One biased qubit and one mode with anisotropic coupling

With Pauli matrices X, Y, Z and an untruncated oscillator a, in units of a's quantum,
H = 0.25X + Z + a†a + [(1.5X + 0.75iY)a† + h.c.].
Bound the ground energy E from below, by sums of squares and by constraints on the ground state's moments.

Bounds are rounded outwards (lower ones down, upper ones up). Gaps and percentages come from the printed numbers, unless stated otherwise.

H is real. A Ritz state with up to 16 quanta gives E ≤ −2.7582487, which is S ≈ 1.73 below the uncoupled level at −1.031. Dropping the square A†A with A = 1.5X + 0.75iY + a leaves −2.8125 + 0.25X + 3.25Z, so E ≥ −6.0722, a gap of 1.9 S.

Any other squares A†A may be dropped too, if what remains acts on the qubit alone. Letting A combine a, a† and qubit operators of the same symmetry gives −3.4202, closing 80% of that gap. Further terms in A, the best pair first, with the runners-up in brackets:
Za and Za†: −2.8753, 96% closed (in their place, the pair with Xa would reach about −3.4181 and that with iYa −3.4202).
Xa and Xa†: −2.8004, 99% closed (in their place, the pair with iYa would reach about −2.8004).

Pruned and rounded, such a certificate is H = R + Σ Qᵢⱼvᵢ†vⱼ, with Q positive semidefinite and given by its lower triangle:
v = (1, X, iY, a, a†, Za, Za†),
Q = [0.11; 0.12, 1.4; −0.06, −0.6, 1.27; −0.07, 0.46, 0.07, 0.37; 0.07, 0.29, −0.24, 0.01, 0.1; 0.08, 0.14, 0.5, 0.1, 0, 0.4; −0.08, −0.3, 0.25, 0, −0.1, −0.01, 0.13].
Expanding reproduces H's terms with oscillators, here up to adjoints:
Xa: 0.46 + 0.29 + 0.5 + 0.25 = 1.5
iYa: −0.14 − 0.3 − 0.07 − 0.24 = −0.75
a†a: 0.37 + 0.1 + 0.4 + 0.13 = 1
a: −0.07 + 0.07 = 0
Za: 0.08 − 0.08 = 0
a²: 0.01 − 0.01 = 0
Za†a: 2·0.1 − 2·0.1 = 0
What remains is R = −3.01 + 0.01X, whose lowest eigenvalue gives E ≥ −3.02. This short version closes 92% of the first gap.

Allowing every A that is linear in the oscillator is the same as minimizing ⟨H⟩ over moments of degree 2 with all ⟨A†A⟩ ≥ 0, and gives −2.8004. An eigenstate also has ⟨[H, O]⟩ = 0, which that optimum violates. For example, with shares from unrounded bounds:
[H, Xa] = −1.5 + 0.75Z − Xa + 2iYa − 1.5(Za² − Za†a) has the mean 0.45. Imposed alone, it closes 67% of what is left.
[H, Za] = −0.75X − 1.5iY − 0.5iYa − Za + 1.5(Xa² − Xa†a) − 3i(Ya² + Ya†a) has the mean 0.40. Imposed alone, it closes 26% of what is left.
[H, iYa] = 0.75 − 1.5Z + 2Xa − iYa − 0.5Za − 3(Za² + Za†a) has the mean 0.60. Imposed alone, it closes 9.4% of what is left.
A ground state has ⟨O†[H, O]⟩ ≥ 0 as well, since O cannot lower its energy. One case limits the fourth moment:
O = a²: ⟨3Xa†²a + 1.5iYa†²a + 2a†²a²⟩ ≤ 0.

In the table O runs over the products whose commutator fits the degree, and ⟨Oᵢ†[H, Oⱼ]⟩ is a positive matrix.
constraints | moments | lower bound | gap/S | time
degree 2: squares | 13 | −2.8004 | 0.024 | 7 ms
and [H, O] | 13 | −2.7652 | 0.0040 | 8 ms
and O†[H, O] | 13 | −2.7652 | 0.0040 | 10 ms
degree 4: squares alone | 32 | −2.8004 | 0.024 | 20 ms
and O†[H, O] for O = a² | 32 | −2.7675 | 0.0053 | 10 ms
and [H, O] | 32 | −2.7605 | 0.0013 | 10 ms
and O†[H, O] | 32 | −2.7582573 | 5.0e-6 | 20 ms
Squares of degree 4 alone gain nothing, as their quartic terms cannot cancel. The solver's residuals are bounded with the ground state's ‖aᵏψ‖ ≤ 2.25ᵏ, which follows from taking those powers for O. Maximizing ⟨H⟩ under the last row's constraints gives E ≤ −2.727 with no trial state.

With ⟨H⟩ held below the Ritz bound, the sixth row encloses these moments of the equal mixture of ground states:
moment | first row's optimum (uncertified) | proved
⟨X⟩ | −0.561 | [−0.90, −0.86]
⟨Z⟩ | −0.304 | [−0.299, −0.292]
⟨Xa⟩ | −1.298 | [−1.30, −1.28]
⟨iYa⟩ | 0.148 | [0.141, 0.146]
⟨a²⟩ | 1.836 | [1.81, 1.85]
⟨a†a⟩ | 1.758 | [1.81, 1.87]